Three qubits on a chain with antisymmetric exchange, and one mode with bond coupling

With Pauli matrices X, Y, Z and an untruncated oscillator a, in units of a's quantum,
H = 0.25(Z₁ + Z₂ + Z₃) + 0.5(X₁Z₂ − Z₁X₂ + X₂Z₃ − Z₂X₃) + a†a + 0.4(X₁Z₂ − Z₁X₂ − X₂Z₃ + Z₂X₃)(a + a†).
Bound the ground energy E from below, by sums of squares and by constraints on the ground state's moments.

Bounds are rounded outwards (lower ones down, upper ones up). Gaps and percentages come from the printed numbers, unless stated otherwise.

H is real. A Ritz state with up to 12 quanta gives E ≤ −2.10197764, which is S ≈ 0.479 below the uncoupled level at −1.623. Dropping the square A†A with A = 0.4(X₁Z₂ − Z₁X₂ − X₂Z₃ + Z₂X₃) + a leaves −0.64 + 0.25(Z₁ + Z₂ + Z₃) + 0.5(X₁Z₂ − Z₁X₂ + X₂Z₃ − Z₂X₃) + 0.32(Y₁Y₂ − X₁X₃ − Z₁Z₃ + Y₂Y₃), so E ≥ −2.4135, a gap of 0.65 S.

Any other squares A†A may be dropped too, if what remains acts on the qubits alone. Letting A combine a, a† and qubit operators of the same symmetry gives −2.1320, closing 90% of that gap. Further terms in A, the best pair first, with the runners-up in brackets:
X₁X₃a and X₁X₃a†: −2.1129, 96% closed (in their place, the pair with X₁a would reach about −2.1145 and that with X₃a −2.1145).
X₁a and X₁a†: −2.1069, 98% closed (in their place, the pair with X₃a would reach about −2.1069 and that with Z₂a −2.1078).
Y₁Y₃a and Y₁Y₃a†: −2.1047, 99% closed (in their place, the pair with Z₁Z₃a would reach about −2.1047 and that with Z₃a −2.1062).
Z₁Z₃a and Z₁Z₃a†: −2.10216, 99.9% closed (in their place, the pair with Z₁a would reach about −2.10389 and that with Z₃a −2.10400).

Allowing every A that is linear in the oscillator is the same as minimizing ⟨H⟩ over moments of degree 2 with all ⟨A†A⟩ ≥ 0, and gives −2.101994. An eigenstate also has ⟨[H, O]⟩ = 0, which that optimum violates. Of the most violated cases, these four gain most, with shares from unrounded bounds:
[H, X₂a] = 0.4(Z₁ + Z₃) + 0.4i(X₁Y₂ + Y₂X₃) − X₂a + 0.5iY₂a + i(X₁Y₂a − Y₂X₃a) + 0.8i(X₁Y₂a² + X₁Y₂a†a + Y₂X₃a² + Y₂X₃a†a) has the mean 9.4e-4. Imposed alone, it closes 1.9% of what is left.
[H, Z₁X₃a] = −0.4(Z₁Z₂ − X₂X₃) − 0.4i(Y₁Z₂X₃ + Z₁X₂Y₃) − Z₁X₃a + 0.5iZ₁Y₃a − i(Y₁Z₂X₃a − Z₁X₂Y₃a) − 0.8i(Y₁Z₂X₃a² + Y₁Z₂X₃a†a + Z₁X₂Y₃a² + Z₁X₂Y₃a†a) has the mean 8.0e-4. Imposed alone, it closes 1.2% of what is left.
[H, X₁Z₃a] = 0.4(X₁X₂ − Z₂Z₃) − 0.4i(X₁Z₂Y₃ + Y₁X₂Z₃) − X₁Z₃a + 0.5iY₁Z₃a + i(X₁Z₂Y₃a − Y₁X₂Z₃a) − 0.8i(X₁Z₂Y₃a² + X₁Z₂Y₃a†a + Y₁X₂Z₃a² + Y₁X₂Z₃a†a) has the mean 8.0e-4. Imposed alone, it closes 1.2% of what is left.
[H, X₃a] = −0.4Z₂ − 0.4iX₂Y₃ − 0.4(X₁Z₂X₃ − Z₁X₂X₃) − X₃a + 0.5iY₃a + iX₂Y₃a − 0.8i(X₂Y₃a² + X₂Y₃a†a) has the mean −6.0e-4. Imposed alone, it closes under 1% of what is left.
A ground state has ⟨O†[H, O]⟩ ≥ 0 as well, since O cannot lower its energy. One case limits the fourth moment:
O = a²: ⟨0.8(X₁Z₂a†²a − Z₁X₂a†²a − X₂Z₃a†²a + Z₂X₃a†²a) + 2a†²a²⟩ ≤ 0.

In the table O runs over the products whose commutator fits the degree, and ⟨Oᵢ†[H, Oⱼ]⟩ is a positive matrix. A row keeps the bound from a subset of its constraints if that came out higher.
constraints | moments | lower bound | gap/S | time
degree 2: squares | 199 | −2.101994 | 3.4e-5 | 60 ms
and [H, O] | 199 | −2.10197849 | 1.8e-6 | 90 ms
and O†[H, O] | 199 | −2.10197772 | 1.7e-7 | 0.6 s
degree 4: squares alone | 491 | −2.101994 | 3.4e-5 | 0.9 s
and O†[H, O] for O = a² | 491 | −2.1019793 | 3.5e-6 | 0.6 s
and [H, O] | 491 | −2.10197765* | 2.1e-8 | 0.9 s
and O†[H, O] | 491 | −2.10197765* | 2.1e-8 | 20 s
*Proved, but the solver was too inaccurate to tell whether these constraints give more.
Squares of degree 4 alone gain nothing, as their quartic terms cannot cancel. The solver's residuals are bounded with the ground state's ‖aᵏψ‖ ≤ 1.6ᵏ, which follows from taking those powers for O. Maximizing ⟨H⟩ under the last row's constraints gives E ≤ −2.101958 with no trial state.

With ⟨H⟩ held below the Ritz bound, the sixth row encloses these moments of the equal mixture of ground states:
moment | first row's optimum (uncertified) | proved
⟨Z₁⟩ | −0.618 | [−0.6185, −0.6183]
⟨Z₂⟩ | −0.332 | [−0.3322, −0.3321]
⟨Z₃⟩ | −0.618 | [−0.6185, −0.6183]
⟨X₁Z₂⟩ | −0.475 | [−0.4754, −0.4752]
⟨Z₁X₂⟩ | 0.331 | [0.3310, 0.3312]
⟨X₂Z₃⟩ | −0.331 | [−0.3312, −0.3310]
⟨Z₂X₃⟩ | 0.475 | [0.4752, 0.4754]
⟨X₁Z₂a⟩ | −0.456 | [−0.4560, −0.4559]
⟨Z₁X₂a⟩ | 0.560 | [0.5602, 0.5603]